Closed-walk bounds for the Kitaev model on a bond-depleted honeycomb lattice, K = (3, 3, 2, 1)

Spins 1/2, with their three Pauli matrices Γ, sit on an infinite honeycomb lattice with 1/12 of its bonds removed. Its 2D cell has eight sites (A1 to A4, B1, B2, C1, C2), and B2(0,−1) is B2 shifted by (0,−1) cells. Each cell's eleven bonds form four symmetry classes:
class 1, K₁ = 3: A1–C1, A2–C2, A3–C2, A4–C1 (making three-site paths)
class 2, K₂ = 3: A1–B1, A2–B2, A3–B2(0,−1), A4–B1(0,−1) (making three-site paths)
class 3, K₃ = 2: A1–A2, A3–A4 (making dimers)
class 4, K₄ = 1: B1–B2(1,0) (making dimers)
A site uses a different Γ for each of its bonds in H = Σ K ΓᵢΓⱼ. Bound the ground-state energy per site, e, without assuming a flux sector.

Bounds are rounded outwards (lower ones down, upper ones up), and any percentage after “over” down. Gaps come from the printed bounds.

Kitaev's mapping turns H into free Majorana fermions with conserved bond signs uᵢⱼ = −uⱼᵢ = ±1. For the best signs, e = −⟨|ε|⟩/2, averaged over the eigenvalues ε of Mᵢⱼ = iKuᵢⱼ. Row sums show |ε| ≤ 8. The moments μₙ = ⟨εⁿ⟩ count closed walks, and odd loops cancel against their reverses. Let w₁, w₂, w₃, w₄ be the mean product of iu around these loops, from −1 (π flux) to 1:
w₁: A1–A2–B2–A3(0,1)–A4(0,1)–B1, one hexagon a cell
w₂: A1–A2–C2–A3–A4–C1, one hexagon a cell
w₃: A1–B1–A4(0,1)–A3(0,1)–B2–A2–C2–A3–A4–C1, two decagons a cell
w₄: A1–B1–B2(1,0)–A2(1,0)–C2(1,0)–A3(1,0)–B2(1,−1)–B1(0,−1)–A4–C1, one decagon a cell
With ΣK² = 22 at A1, 19 at B1 and 18 at C1,
  μ₂ = 81/4
  μ₄ = 2625/4
  μ₆ = 97437/4 + 486w₁ + 486w₂
  μ₈ = 3867849/4 + 53136w₁ + 51840w₂
  μ₁₀ = 159879741/4 + 3947130w₁ + 3785940w₂ + 131220w₃ + (32805/2)w₄

Cauchy–Schwarz gives e ≥ −√μ₂/2 ≥ −2.2500. An even polynomial that touches t = |ε| from above at 3 and 6 uses more:
  32076 + 6075t² − 108t⁴ + t⁶ − 26244t = (t − 3)²(t − 6)²(99 + 18t + t²) ≥ 0.
Averaging gives 26244⟨|ε|⟩ ≤ 108579 + 486w₁ + 486w₂, which is at most 109551, at w₁ = 1 and w₂ = 1. So e ≥ −36517/17496 > −2.0872.

For a trial sector, take u = 1 along each bond as listed, but −1 on A1–A2, repeated in every cell. Then w₁ = 1, w₂ = 1, w₃ = 1 and w₄ = 1, and this sector has μ₄ = 2625/4 and μ₆ = 101325/4. Hölder's inequality gives e ≤ −√(μ₂³/μ₄)/2 ≤ −1.7785, and polynomials under |ε| of degree 8, 12, 16, 20 and 60 give −1.9426, −1.9850, −2.0012, −2.0086 and −2.0242. An uncertified band sum is −2.0259.

Any even polynomial above |ε| on [0, 8] bounds e from below once every loop is given its worst flux. A linear program picks one of each degree, and Sturm's theorem checks it. An entry keeps the bound of an earlier polynomial, of the same or a lower degree, where that is higher. The last two columns describe the uncertified optimum, and like the gap they use the loop relations.
degree | loop types | e ≥ | with loop relations | relative gap to −2.0242 | touches at t | w₁, w₂, w₃, w₄
2 | 0 | −2.2500 | −2.2500 | 11% | 4.5 | –
4 | 0 | −2.1500 | −2.1500 | 6.2% | 3.8, 8.0 | –
6 | 2 | −2.0839 | −2.0839 | 2.9% | 2.9, 6.4 | 1, 1
8 | 2 | −2.0692 | −2.0692 | 2.2% | 2.6, 5.9, 8.0 | 1, 1
10 | 4 | −2.0500 | −2.0500 | 1.3% | 2.0, 4.8, 6.9 | 1, 1, 1, 1
12 | 5 | −2.0461 | −2.0459 | 1.1% | 1.8, 4.6, 6.7, 8.0 | 1, 1, 1, 1
14 | 11 | −2.0401 | −2.0398 | 0.77% | 1.5, 4.0, 5.8, 7.0 | 1, 1, 1, 1
16 | 17 | −2.0391 | −2.0377 | 0.67% | 1.4, 3.7, 5.5, 7.0, 8.0 | 1, 1, 1, 1
18 | 36 | −2.0369 | −2.0340 | 0.48% | 1.2, 3.2, 4.9, 6.4, 7.1 | 1, 1, 1, 1
20 | 58 | −2.0367 | −2.0329 | 0.43% | 1.1, 3.1, 4.8, 6.2, 7.1, 8.0 | 1, 1, 1, 1
The 1980 loop relations at degree 20 are among the linear inequalities that follow when two loops' signs fix that of a third.

The best lower bound is the table's entry for degree 20 with loop relations, from a separate polynomial that isn't printed. So −2.0329 ≤ e ≤ −2.0242. At degree 20 with the loop relations, w₁ ≤ 0.34 would force e ≥ −2.0240, so over 67% of those hexagons have zero flux; and w₂ ≤ 0.37 would force e ≥ −2.0240, so over 68% of those hexagons have zero flux; and w₃ ≤ 0.3 would force e ≥ −2.0240, so over 65% of those decagons have zero flux. Only w₁, w₂ and w₃ were tested in this way.